Onsager's bound for 62 line charges in an anisotropic harmonic trap

62 classical line charges (or point vortices) move in a plane: 50 of kind A (charge q = 1) and 12 of kind B (charge q = 4). A pair at distance r has the energy −qq′ ln r, and the trap gives each particle q(x² + 3y²)/2. Enclose the lowest energy E₀.

Bounds are rounded outwards (lower ones down, upper ones up). Gaps come from the printed bounds.

Onsager's idea is to smear each charge over a disc of radius a. By Newton's theorem that can only lower the repulsions, and it adds the self-energy q²(1/8 − ½ ln a). The result is a charged fluid, whose energy is convex in its density, so it can't lie below the fluid's equilibrium.

The fluid. A uniform ellipse with charge Q = 98 and semi-axes X, Y has the inner field 2Q(x/X, y/Y)/(X + Y). To cancel the trap it needs X(X + Y) = 196 and Y(X + Y) = 196/3. So (X + Y)² = 784/3, X = 12.1244 and Y = 4.0415. Its energy is Q²[3/8 − ½ ln((X + Y)/2)] = 9604[3/8 − ¼ ln(196/3)] = −6433.485.

Smearing also raises a particle's trap energy by (1/2)qa². The two costs are least at a² = (1/2)q, when the disc has the fluid's density, and then total q²(3/8 − ½ ln a). The table uses the unrounded a.
kind | a | cost each | cost in all
A | 0.7071 | 0.54829 | 27.415
B | 1.4142 | 3.22741 | 38.729
Subtracting 66.144 gives E₀ ≥ −6499.629.

The best of 300 numerical descents gives −6499.629 ≤ E₀ ≤ −6499.033. Smearing adds 30.25 to each of its second moments Σqx², which the table compares with the fluid's.
axis | fluid's edge | farthest particle | fluid's moment | crystal's | smeared crystal's
x | 12.12 | 11.44 | 3602 | 3569 | 3599
y | 4.04 | 3.48 | 400.2 | 370.6 | 400.9

Overlapping discs account for 12.5% of the gap (uncertified, from unrounded values): 62 AA pairs within 1.41, the closest at 1.10 (5.1%); 40 AB pairs within 2.12, the closest at 1.87 (6.0%) and 12 BB pairs within 2.83, the closest at 2.60 (1.4%). The rest is the smeared crystal's energy above the fluid's. Relative to Σq² = 242, the gap is 0.25%. Other shapes, each at its best size, do no better:
smearing | lower bound | gap
hollow rings | −6511.4 | 5.1%
Gaussian clouds | −6504.31 | 2.2%
discs of one radius, 1.111 | −6511.5 | 5.2%